Moment hierarchy for the spin-1/2 XXZ model in a field on the J₁–J₂ body-centred cubic lattice, J = (1, 0.6), Δ = 2, h = 12

Spins 1/2 with Pauli matrices X, Y, Z sit on the infinite J₁–J₂ body-centred cubic lattice. Its 3D cell has one site (A), and A(1,0,0) is A shifted by (1,0,0) cells. Each cell's seven bonds form two symmetry classes:
class 1, J₁ = 1: A–A(1,0,0), A–A(0,1,0), A–A(0,0,1), A–A(1,1,1) (first neighbours, making a connected net)
class 2, J₂ = 0.6: A–A(1,1,0), A–A(1,0,1), A–A(0,1,1) (second neighbours, making separate nets)
H = Σ J (XᵢXⱼ + YᵢYⱼ + Δ ZᵢZⱼ) − h Σ Zᵢ counts each bond once, with Δ = 2 and h = 12. Bound the ground-state energy per site, e.

Bounds and proved ranges are rounded outwards (lower ends down, upper ends up). Gaps and percentages come from the printed numbers.

Let t₁, t₂ be the means of ⟨XX + YY⟩ over each class, z₁, z₂ those of ⟨ZZ⟩ over each class and m that of ⟨Z⟩ over the sites. Then e = 4t₁ + 1.8 t₂ + 8z₁ + 3.6 z₂ − 12m. Averaged over spin rotations about z, a bond has ⟨XX⟩ = ⟨YY⟩ = t/2. Squares give a first bound. Products are symmetrized, so that anticommuting strings cancel, and a string outside H is bounded by ±1.
Call A site 0 and A(1,0,0), A(−1,0,0), A(0,1,0), A(0,−1,0), A(0,0,1), A(0,0,−1), A(1,1,1), A(−1,−1,−1), A(1,1,0), A(−1,−1,0), A(1,0,1), A(−1,0,−1), A(0,1,1), A(0,−1,−1) sites 1 to 14, with T₁ = X₀X₁+X₀X₂+X₀X₃+X₀X₄+X₀X₅+X₀X₆+X₀X₇+X₀X₈+Y₀Y₁+Y₀Y₂+Y₀Y₃+Y₀Y₄+Y₀Y₅+Y₀Y₆+Y₀Y₇+Y₀Y₈, T₂ = X₀X₉+X₀X₁₀+X₀X₁₁+X₀X₁₂+X₀X₁₃+X₀X₁₄+Y₀Y₉+Y₀Y₁₀+Y₀Y₁₁+Y₀Y₁₂+Y₀Y₁₃+Y₀Y₁₄, T₃ = Z₀Z₁+Z₀Z₂+Z₀Z₃+Z₀Z₄+Z₀Z₅+Z₀Z₆+Z₀Z₇+Z₀Z₈, T₄ = Z₀Z₉+Z₀Z₁₀+Z₀Z₁₁+Z₀Z₁₂+Z₀Z₁₃+Z₀Z₁₄ and T₅ = Z₀. For V = −1.55 − 0.09 T₁ − 0.04 T₂ − 0.16 T₃ − 0.07 T₄ + T₅,
  0 ≤ V² = 2.4025 + 0.279 T₁ + 0.124 T₂ + 0.496 T₃ + 0.217 T₄ − 3.1 T₅ + 0.0081 T₁² + 0.0072 T₁T₂ + 0.0288 T₁T₃ + 0.0126 T₁T₄ − 0.18 T₁T₅ + 0.0016 T₂² + 0.0128 T₂T₃ + 0.0056 T₂T₄ − 0.08 T₂T₅ + 0.0256 T₃² + 0.0224 T₃T₄ − 0.32 T₃T₅ + 0.0049 T₄² − 0.14 T₄T₅ + T₅².
On average T₁ = 8t₁, T₂ = 6t₂, T₃ = 8z₁, T₄ = 6z₂, T₅ = m, T₁² ≤ 80 + 24t₂ − 16z₁, T₁T₂ ≤ 48 + 24t₁, T₁T₃ = −8t₁, T₁T₄ = 0, T₁T₅ = 0, T₂² ≤ 72 − 12z₂, T₂T₃ = 0, T₂T₄ = −6t₂, T₂T₅ = 0, T₃² ≤ 40 + 24z₂, T₃T₄ ≤ 24 + 24z₁, T₃T₅ = 8m, T₄² ≤ 36, T₄T₅ = 6m and T₅² = 1, so 2.1744 t₁ + 0.9048 t₂ + 4.376 z₁ + 1.8972 z₂ − 6.5 m ≥ −6.2493.
Multiplying by 1.84 gives e ≥ −11.49872 + R, with the remainder R = −0.0009 t₁ + 0.13517 t₂ − 0.05184 z₁ + 0.10916 z₂ − 0.04 m (rounded away from zero). Since t₁ ≤ 2, t₂ ≥ −2, z₁ ≤ 1, z₂ ≥ −1 and m ≤ 1, R ≥ −0.47314. So e ≥ −11.9719.

Any state bounds e from above. These repeat a unit along the given cell vectors, perhaps with commuting or disjoint gates on top, so that interval arithmetic can evaluate them on the infinite lattice.
optimized unit | repeated by | e ≤
four unentangled spins | (1,1,2) (1,−1,0) (0,1,−1) | −6.0040
four spins with 28 commuting gates exp(−iθSᶻSᶻ), one a bond, in local axes | (1,1,2) (1,−1,0) (0,1,−1) | −6.3034
one 16-site cluster | (2,2,0) (2,0,2) (0,2,2) | −6.1609
one 16-site cluster joined by four 4-site gates | (2,2,0) (2,0,2) (0,2,2) | −6.2425

The matrix ⟨P†Q⟩ over any list of operators is positive semidefinite in every state. A ground state averaged over symmetries keeps its energy, so entries can be equated under translations and 48 point operations, and many vanish or coincide by spin symmetries and time reversal. Optimizing over the remaining entries, or moments, is a semidefinite program, whose dual certificate is verified in interval arithmetic. The list is centred on A, with 1 included, and reach is the sum of an operator's sites' distances from the centre, in bonds. For example, with A, A(1,0,0), A(1,1,0), A(−1,0,0) as sites 0 to 3, the matrix's real part includes
P \ Q | X₀ | X₁ | X₂ | iZ₀Y₂ | iZ₀Y₃
X₀ | 1 | (1/2)t₁ | (1/2)t₂ | (1/2)t₂ | (1/2)t₁
X₁ | (1/2)t₁ | 1 | (1/2)t₁ | 0 | 0
X₂ | (1/2)t₂ | (1/2)t₁ | 1 | −z₂ | 0
iZ₀Y₂ | (1/2)t₂ | 0 | −z₂ | 1 | ⟨Y₂Y₃⟩
iZ₀Y₃ | (1/2)t₁ | 0 | 0 | ⟨Y₂Y₃⟩ | 1

rung | operators added (how many) | moments | e ≥ | relative gap to −6.3034 | uncertified t₁, t₂, z₁, z₂, m | seconds
1 | X, Y, Z to reach 1 (45); H's own bond strings to reach 1 (42) | 27 | −7.6961 | 22% | −0.45, −0.18, −0.29, 0.20, 0.33 | <0.1
2 | X, Y, Z to reach 2 (195); H's own bond strings to reach 2 (150) | 213 | −7.6823 | 22% | −0.43, −0.21, −0.27, 0.16, 0.33 | 0.8
3 | other Pauli strings on bonds to reach 1 (84) | 251 | −6.8776 | 9.1% | −0.31, −0.04, −0.24, 0.16, 0.35 | 2
4 | X, Y, Z to reach 3 (525) | 437 | −6.8384 | 8.5% | −0.30, −0.04, −0.24, 0.16, 0.35 | 6

Starting from rung 3's −6.8776, each group of operators is either dropped or extended by one shell, and the extensions' gains were used to choose rung 4:
operators | e ≥ if dropped | next reach (how many) | moments | e ≥ if extended
X, Y, Z | −9.0471 | 3 (525) | 437 | −6.8384
H's own bond strings | −6.9254 | not run | – | –
other Pauli strings on bonds | −7.6823 | 2 (300) | 369 | −6.8495
Dropping X, Y, Z costs most, 2.1695 or 378% of that rung's gap. Of the extensions that were run, that of X, Y, Z gains most, 0.0392 or 6.8% of that rung's gap.

Rung 4 raises the −11.9719 worked out above to −6.8384, with a separate certificate that isn't printed. So −6.8384 ≤ e ≤ −6.3034, which is 0.2994 to 0.8344 below the unentangled state's −6.0040. Minimizing and maximizing a mean under rung 3 and e ≤ −6.3034 bounds it too.
symmetry-averaged mean | rung 4, uncertified | best trial state | proved range
t₁ | −0.300 | −0.140 | −0.848 to 0.020
t₂ | −0.041 | −0.020 | −0.624 to 0.710
z₁ | −0.238 | −0.011 | not run
z₂ | 0.157 | 0.025 | not run
m | 0.352 | 0.476 | 0.153 to 0.541
XX on A–A(1,−1,0) (2 steps) | 0.215 | not run | −0.161 to 0.590
XX on A–A(2,1,0) (2 steps) | −0.043 | not run | −0.374 to 0.234
XX on A–A(2,−1,0) (3 steps) | −0.086 | not run | −0.521 to 0.353
XX on A–A(2,1,−1) (3 steps) | −0.027 | not run | not run

At other values of h, rung 3 and a state with commuting gates, its repeating unit and angles chosen afresh for each row, give these bounds, beside some of the rung's uncertified means:
h | e ≥ | e ≤ | relative gap | m | XX on A–A(1,−1,0)
6 | −5.3825 | −4.8409 | 11% | 0.15 | 0.18
8 | −5.7454 | −4.9983 | 15% | 0.21 | 0.22
10 | −6.2430 | −5.4868 | 14% | 0.28 | 0.23
14 | −7.6453 | −7.2982 | 4.8% | 0.42 | 0.22
16 | −8.5374 | −8.2975 | 2.9% | 0.48 | 0.18
20 | −10.6770 | −10.2961 | 3.7% | 0.59 | 0.18